Moment hierarchy for a compass-type model on the rhombus-decorated diamond lattice, K = −1

Spins 1/2 with Pauli matrices σ = (X, Y, Z) sit on the infinite diamond lattice with every bond replaced by two paths of two bonds. Its 3D cell has ten sites (A1, A2, B1 to B8), and B8(0,0,−1) is B8 shifted by (0,0,−1) cells. Each cell's 16 bonds are equivalent, with K = −1: x-bonds A1–B2, A1–B5, A1–B7, A1–B8(0,0,−1), A2–B1(−1,0,0), A2–B3, A2–B4, A2–B6; y-bonds A1–B1, A1–B3, A1–B4(0,0,−1), A1–B6(0,1,0), A2–B2(−1,0,0), A2–B5(0,−1,0), A2–B7, A2–B8.
H = Σ K σᵞᵢσᵞⱼ counts each bond once. Here γ is the bond's own axis. Bound the ground-state energy per site, e.

Bounds are rounded outwards (lower ones down, upper ones up). Gaps and percentages come from the printed numbers.

Let k be the mean of ⟨σᵞσᵞ⟩ over the bonds. Then e = −1.6 k. A symmetry that permutes the bonds' axes permutes X, Y and Z with them, by a rotation that includes time reversal if the permutation is odd. Squares give a first bound. Products are symmetrized, so that anticommuting strings cancel, and a string outside H is bounded by ±1.
Call A1 site 0 and B2, B5, B7, B8(0,0,−1), B1, B3, B4(0,0,−1), B6(0,1,0) sites 1 to 8, with T₁ = X₀X₁+X₀X₂+X₀X₃+X₀X₄+Y₀Y₅+Y₀Y₆+Y₀Y₇+Y₀Y₈. For V = −5.7 + T₁,
  0 ≤ V² = 32.49 − 11.4 T₁ + T₁².
On average T₁ = 8k and T₁² ≤ 32, so −91.2 k ≥ −64.49.
Multiplying by 1/57 gives e ≥ −1.1315.

Any state bounds e from above. These repeat a unit along the given cell vectors, perhaps with commuting or disjoint gates on top, so that interval arithmetic can evaluate them on the infinite lattice.
optimized unit | repeated by | e ≤
ten unentangled spins | (1,0,0) (0,1,0) (0,0,1) | −0.8 + 10⁻⁶
ten spins with 16 commuting gates exp(−iθSᶻSᶻ), one a bond, in local axes | (1,0,0) (0,1,0) (0,0,1) | −0.8827
one 10-site cluster | (1,0,0) (0,1,0) (0,0,1) | −0.8794
one 10-site cluster joined by two 4-site gates | (1,0,0) (0,1,0) (0,0,1) | −0.8938

The matrix ⟨P†Q⟩ over any list of operators is positive semidefinite in every state. A ground state averaged over symmetries keeps its energy, so entries can be equated under translations and 96 point operations, and many vanish or coincide by spin symmetries and time reversal. Optimizing over the remaining entries, or moments, is a semidefinite program, whose dual certificate is verified in interval arithmetic. Lists are centred on A1 and B1, with 1 included, and reach is the sum of an operator's sites' distances from the centre, in bonds. For example, with A1, B2, B1, B5 as sites 0 to 3, the matrix's real part includes
P \ Q | X₀ | X₁ | X₃ | iZ₀Y₂
X₀ | 1 | k | k | k
X₁ | k | 1 | ⟨X₁X₃⟩ | 0
X₃ | k | ⟨X₁X₃⟩ | 1 | 0
iZ₀Y₂ | k | 0 | 0 | 1

rung | operators added (how many at each centre) | moments | e ≥ | relative gap to −0.8938 | seconds
1 | X, Y, Z to reach 1 (27+9); H's own bond strings to reach 1 (8+2) | 2 | −1.1314 | 27% | <0.1
2 | X, Y, Z to reach 6 (435+516); H's own bond strings to reach 11 (208+208) | 177 | −1.1314 | 27% | 1
3 | other Pauli strings on bonds to reach 11 (1664+1664) | 181 | −0.9923 | 11% | 1
4 | products of spins two steps apart to reach 4 (720+558) | 332 | −0.9404 | 5.2% | 2
5 | three-spin products to reach 5 (1080+1566) | 420 | −0.9233 | 3.3% | 3
6 | products of spins two steps apart to reach 8 (2664+2178); three-spin products to reach 11 (4968+6426) | 890 | −0.9209 | 3.0% | 17
Three-spin products live on connected triples.

Starting from rung 5's −0.9233, each group of operators is either dropped or extended by one shell, and the extensions' gains were used to choose rung 6:
operators | e ≥ if dropped | next reach (how many) | moments | e ≥ if extended
X, Y, Z | −0.9273 | not run | – | –
H's own bond strings | −0.9254 | not run | – | –
other Pauli strings on bonds | −0.9247 | not run | – | –
products of spins two steps apart | −0.9366 | 6 (1368+1206) | 512 | −0.9210
three-spin products | −0.9404 | 6 (2376+1890) | 500 | −0.9211
Dropping three-spin products costs most, 0.0171 or 58% of that rung's gap. Adding other Pauli strings on bonds gained 0.1391 at first, but only 0.0014 of that is lost by dropping them now.

Rung 6 raises the −1.1315 worked out above to −0.9209, with a separate certificate that isn't printed. So −0.9209 ≤ e ≤ −0.8938, which is 0.0938 to 0.1209 below the unentangled state's −0.8. Diagonalizing 10 sites with periods (1,0,0) (0,1,0) (0,0,1) gives an uncertified −0.9129.